Pairing of 28 active spin-½ fermions in an evenly spaced ladder of 10-fold levels: quasi-spin bounds

The model keeps four levels at ε = 0, 1, 2, 3 (in model units), with room for Ω = 5, 5, 5, 5 time-reversed pairs. All 28 spin-½ fermions are paired (seniority 0). With p_j pairs in level j, and S₊ = Σ S_j₊ creating a pair in any state,
H = 2 p₂ + 4 p₃ + 6 p₄ − G S₊S₋, G = 0.15.
Bound the lowest energy E in this sector.

Bounds are rounded outwards (lower ones down, upper ones up), and the terms that go into them to the safe side. Gaps come from the printed numbers, unless stated otherwise.

The levels are quasi-spins 5/2, 5/2, 5/2, 5/2, with S_j₊S_j₋ = p_j(Ω_j − p_j + 1). The Fermi sea p = (5, 5, 4, 0) gives E ≤ 26 − 0.15·(5·1 + 5·1 + 4·2) = 23.3. The total quasi-spin is ≤ 10, so its Casimir gives S₊S₋ ≤ 14·7 = 98 and E ≥ 26 − 0.15·98 = 11.3. The state φ that attains 98 fills each level to 7/10, and has energy (7/10)·60 − 14.7 ≤ 27.300.

Schur complement. The state φ draws 14 of 20 places without replacement, so its energy variance is (14·6/19)·[280/20 − (60/20)²] ≤ 22.1053. Orthogonal to φ the quasi-spin is ≤ 9, so S₊S₋ ≤ 13·6 and H ≥ 26 − 0.15·78 = 14.3. The lower root of (27.3 − E)(14.3 − E) = 22.1053 gives E ≥ 12.777.

Pair vibrations (RPA). Close the lowest three levels, with 15 pairs and energy 30. Let b = S_j₋/√Ω_j above and S_j₊/√Ω_j below. Then b†b is at most the number of excitations and [b, b†] ≤ 1, so Bogoliubov's sum of squares for true bosons, if stable, still bounds H from below. Give the bosons the coupling 0.077, and bound the other 0.073 of G by the Casimir. The modes solve
5/z + 5/(z − 2) + 5/(z − 4) + 5/(6 − z) = 1/0.077.
At z = 4.8574 the left side is at most 1.0294 + 1.7499 + 5.8316 + 4.3760 < 1/0.077, so this chemical potential is stable, and the roots below that are ≤ 0.3047, 2.3959 and 4.8574. Their shifts from the closed levels give the zero-point energy, and the missing pair counts at the chemical potential, so E ≥ 30 − 4.8574 − (0.3047 − 0) − (2.3959 − 2) − (4.8574 − 4) − 0.073·98 ≥ 16.430.

Cauchy–Schwarz. Here the hole ordering S₊S₋ = S₋S₊ + 8 does better. With weights w = 0.136, 0.213, 0.296, 0.355 of sum 1, S₋S₊ ≤ Σ S_j₋S_j₊/w_j, so H ≥ Σ f_j(p_j) − 1.2 with convex f_j:
f₁ = −(0.15/0.136)(p + 1)(5 − p), increments −3.309, −1.103, 1.103, 3.309, 5.515
f₂ = 2 p − (0.15/0.213)(p + 1)(5 − p), increments −0.113, 1.296, 2.704, 4.113, 5.521
f₃ = 4 p − (0.15/0.296)(p + 1)(5 − p), increments 2.480, 3.493, 4.507, 5.520, 6.534
f₄ = 6 p − (0.15/0.355)(p + 1)(5 − p), increments 4.732, 5.577, 6.423, 7.268, 8.113
The 14 smallest increments end at 5.520 (next: 5.521) and give p = (5, 4, 4, 1), so E ≥ 0 + 4.4788 + 13.4662 + 2.6197 − 1.2 ≥ 19.364.

Barta. No off-diagonal element of H is positive, so E is at least the least local energy Hψ/ψ of any ψ > 0. With the amplitude Π x_j^p_j on each placement of the 14 pairs, Hψ/ψ = Σ 2ε_j p_j − G[14 + (Σ p_j/x_j)(Σ (Ω_j − p_j) x_j)]. For x = 1, 0.727, 0.456, 0.193, the five lowest of the 80 fillings p and the highest are
(5, 4, 0, 5): 38 − 0.15·(14 + 36.4088·3.007) ≥ 19.477
(4, 0, 5, 5): 50 − 0.15·(14 + 40.8717·4.635) ≥ 19.483
(5, 5, 4, 0): 26 − 0.15·(14 + 20.6496·1.421) ≥ 19.498
(0, 4, 5, 5): 58 − 0.15·(14 + 42.3738·5.727) ≥ 19.498
(3, 1, 5, 5): 52 − 0.15·(14 + 41.2472·4.908) ≥ 19.533
(2, 5, 5, 2): 42 − 0.15·(14 + 30.2052·3.579) ≥ 23.684
So E ≥ 19.477.

The projected BCS state (S₁₊ + 0.65 S₂₊ + 0.32 S₃₊ + 0.13 S₄₊)¹⁴|0⟩/14! has a squared norm of about 5.09×10⁻⁵, the t¹⁴ coefficient of (1 + t)⁵ (1 + 0.4225 t)⁵ (1 + 0.1024 t)⁵ (1 + 0.0169 t)⁵. It has ⟨p⟩ ≈ 4.80, 4.55, 3.46, 1.19 and, from unrounded values, Σ 2ε_j⟨p_j⟩ ≤ 30.06996 and ⟨S₊S₋⟩ ≥ 62.51143, so E ≤ 30.06996 − 0.15·62.51143 ≤ 20.6933. Barta's least and greatest local energies Hψ/ψ for a converged ψ > 0 (80 components, 10 ms) give 20.6708 ≤ E ≤ 20.6709, with ⟨p⟩ ≈ 4.80, 4.55, 3.49, 1.15. That upper bound is a gain of 2.6291 on the sea, of which this projected state misses 0.85%.

The column G = 0.15 gives the gap from each lower bound above to 20.6709, as a share of that gain. The other two use their own gains, and retuned, unrounded bounds.
method | G = 0.0375 | G = 0.15 | G = 0.6 | time
Casimir | 3441% | 356% | 42% | <1 ms
Schur | 4129% | 300% | 16% | <1 ms
bosons | 108% | 161% | 27% | 80 ms
Cauchy–Schwarz | 463% | 50% | 29% | 30 ms
Barta | 285% | 45% | 1.6% | 40 ms